Ground state of 3 logarithmic charges on the real line beside 1 fixed charge

3 classical unit charges move on the real line, with the pair energy −ln|x − x′|. Each also has the energy U(x) = x²/2 − x − 2 ln|x|, from a displaced harmonic trap and a charge 2 fixed at 0. Find the lowest energy E₀, and how many charges lie on each side of 0.

Bounds, including the cost of any other n, are rounded outwards (lower ones down, upper ones up). Gaps come from the printed bounds.

With the order fixed, and the number n of charges left of 0, every term is convex, so the energy lies above its tangent plane and a stationary point is that sector's minimum. Following Stieltjes, let y = Π(x − x_i). The force on x_i from the other mobile charges is y″/(2y′), and must equal U′ = x − 1 − 2/x. So xy″ + (−2x² + 2x + 4)y′ vanishes at all 3 zeros of y, and is a multiple of y. The leading power fixes the factor as −6x + λ, with λ still free.

Moving −6xy to the left leaves a tridiagonal eigenvalue problem for λ:
1 ↦ 6x
x ↦ 4x² + 2x + 4
x² ↦ 2x³ + 4x² + 10x
x³ ↦ 6x³ + 18x²
The leading minors of λ minus this matrix, by the three-term recursion, are
λ
λ² − 2λ − 24
λ³ − 6λ² − 56λ + 96
λ⁴ − 12λ³ − 56λ² + 504λ + 288

The last has 4 real roots. Each gives a y with a different n, as isolating its zeros in interval arithmetic shows, so every sector is covered. Σx and E use the unrounded zeros.
λ | Σx | zeros | n | E, at least
−6.686 | 6.343 | 1.151, 2.078, 3.115 | 0 | −3.322992
−0.543 | 3.271 | −1.225, 1.672, 2.824 | 1 | −3.2493
6 | 0 | −1.631, −0.767, 2.398 | 2 | −0.0972
13.229 | −3.614 | −1.953, −1.14, −0.521 | 3 | 6.3374
Each sector attains its E, so −3.322992 ≤ E₀ ≤ −3.322991, with n = 0. Any other n costs at least 0.073 more. For n = 0, y ≈ x³ − 6.343x² + 12.45x − 7.446.

Cluster bounds, for comparison. Averaging over all subsets of m charges, E is 6/(m(m − 1)) times the mean energy of a subset in the weaker field tU, with t = (m − 1)/2. The same equation gives a subset's minimum. The last column is the gap per pair, relative to the unit coupling.
m | t | best positions | minimum | factor | lower bound | gap
2 | 1/2 | 1.301, 2.92 | −1.37228 | 3 | −4.117 | 26%